Hydrogen in a hard sphere with a cubic field and a field gradient

In atomic units and without spin, H = ½p² − 1/r + 8(x⁴ + y⁴ + z⁴ − 3x²y² − 3y²z² − 3z²x²) − 6(2z² − x² − y²) in the continuum ball r < 1, with ψ = 0 at its wall. Enclose E, the lowest level with L_z ≡ 1 mod 4 and odd parity in z. Levels are counted within that sector.

Bounds are rounded outwards (lower ones and floors down, upper ones up). Gaps come from the printed numbers.

Split off U = 8(x⁴ + y⁴ + z⁴ − 3x²y² − 3y²z² − 3z²x²) − 6(2z² − x² − y²), which is at least −16/3 − 12 = −52/3 in the ball. The rest separates, and local energies bound its first levels:
level | orbital (m) | at least | with U = −52/3
1 | 3d (1) | 14.96 | −2.38
2 | 5g (−3) | 32.03 | 14.69
3 | 5g (1) | 32.03 | 14.69
4 | 4d (1) | 39.31 | 21.97
5 | 7i (−3) | 53.91 | 36.57

Try f = r²(1 − r)Y(2, 1), where Y(ℓ, m) are normalized spherical harmonics with Condon–Shortley signs.
  (x⁴ + y⁴ + z⁴ − 3x²y² − 3y²z² − 3z²x²)Y(2, 1) = r⁴[−(4/21)Y(2, 1) + (5√6/231)Y(4, 1) − (5√42/231)Y(4, −3) + (5√30030/6006)Y(6, 5) + (5√455/429)Y(6, 1) + (0.033693)Y(6, −3)], and ⟨r⁴⟩ = 42/143.
  (2z² − x² − y²)Y(2, 1) = r²[(2/7)Y(2, 1) + (2√6/7)Y(4, 1)], and ⟨r²⟩ = 28/55.
With ⟨½p²⟩ = 18 and ⟨1/r⟩ = 3/2, E ≤ 18 − 1.5 − 64/143 − 48/55 ≤ 15.18, and the variance is 129.3. Temple's bound E ≥ ⟨H⟩ − variance/(ρ − ⟨H⟩) needs a floor ρ under level 2 but above ⟨H⟩, and 14.69 is too low.

To raise it, replace U by sU − (52/3)(1 − s), so that every level rises with s. A floor ρ for one level then stays valid at larger s. There, each negative root of (H − ρ)v = μ(H − ρ)²v in a basis gives a floor ρ + 1/μ for one of the levels below (Lehmann). With 168 polynomials, and each s chosen beforehand from their Ritz values:
s | floor used | new floors, from level 1 | seconds, given the matrices
0.85 | 36.57 for level 5 | 11.29, 28.26, 29.41, 35.92 | 0.01
1 | 35.92 for level 4 | 13.66, 30.64, 31.97 | 0.009
With ρ = 30.64 as the floor for level 2, the single function f gives E ≥ 15.180 − 129.3/15.46 ≥ 6.8. Four orthogonal functions, each normalized, do better:
function | row of H | row of H² | coefficient
r²(1 − r)Y(2, 1) | 15.180, 6.282, −2.131, 0.037 | 359.694, 747.430, −121.830, −55.501 | 50
r²(1 − r)(r − 7/10)Y(2, 1) | 6.282, 45.148, −1.294, −1.627 | 747.430, 3686.900, −158.343, −281.158 | −11
r⁴(1 − r)Y(4, 1) | −2.131, −1.294, 36.307, 17.433 | −121.830, −158.343, 2189.870, 4266.967 | 4
r⁴(1 − r)(r − 11/14)Y(4, 1) | 0.037, −1.627, 17.433, 86.842 | −55.501, −281.158, 4266.967, 15943.797 | −1
That mixture has ⟨H⟩ ≈ 36252.976/2638 ≈ 13.7426, ⟨H²⟩ ≈ 504589.689/2638 ≈ 191.2774 and variance 2.418, so 13.59 ≤ E ≤ 13.75.

Lehmann's lower bound is Temple's for the best mixture. Here it and Ritz's upper bound use polynomials in r, x, y and z that vanish at the wall, and Δ ≈ 17.0 is the distance to level 2.
degree | functions | Lehmann from 14.69 | Lehmann from 30.64 | Ritz | gap/Δ | seconds, given the matrices
3 | 1 | no bound | 6.8 | 15.2 | 0.49 | 0.003
4 | 2 | 6.5 | 13.58 | 13.92 | 0.020 | 0.003
5 | 5 | 9.7 | 13.61 | 13.73 | 0.0071 | 0.004
6 | 8 | 13.43 | 13.658 | 13.673 | 8.8e-4 | 0.004
7 | 14 | 13.51 | 13.6615 | 13.6688 | 4.3e-4 | 0.004
9 | 30 | 13.6589 | 13.66721 | 13.66747 | 1.5e-5 | 0.004
11 | 55 | 13.667362 | 13.6674028 | 13.6674054 | 1.5e-7 | 0.006

The best function has ⟨x⁴ + y⁴ + z⁴ − 3x²y² − 3y²z² − 3z²x²⟩ ≈ −0.0422 (f has −0.0559) and ⟨2z² − x² − y²⟩ ≈ 0.198 (f has 0.145), and its largest weights are 0.98821 on Y(2, 1), 0.01148 on Y(4, 1), 1.9e-4 on Y(4, −3), 6.8e-5 on Y(6, 1) and 4.4e-5 on Y(6, 5) (uncertified).

Scaling the applied fields:
factor | steps in s | level 2's floor before | after | lower | upper
0.1 | 0 | 30.29 | 30.29 | 14.8576 | 14.8577
0.3 | 1 | 26.83 | 31.64 | 14.6245 | 14.6246
0.7 | 1 | 19.89 | 31.08 | 14.1043 | 14.1044
1 | 2 | 14.69 | 30.64 | 13.6674 | 13.6675
1.3 | 3 | 9.49 | 29.15 | 13.1908 | 13.1909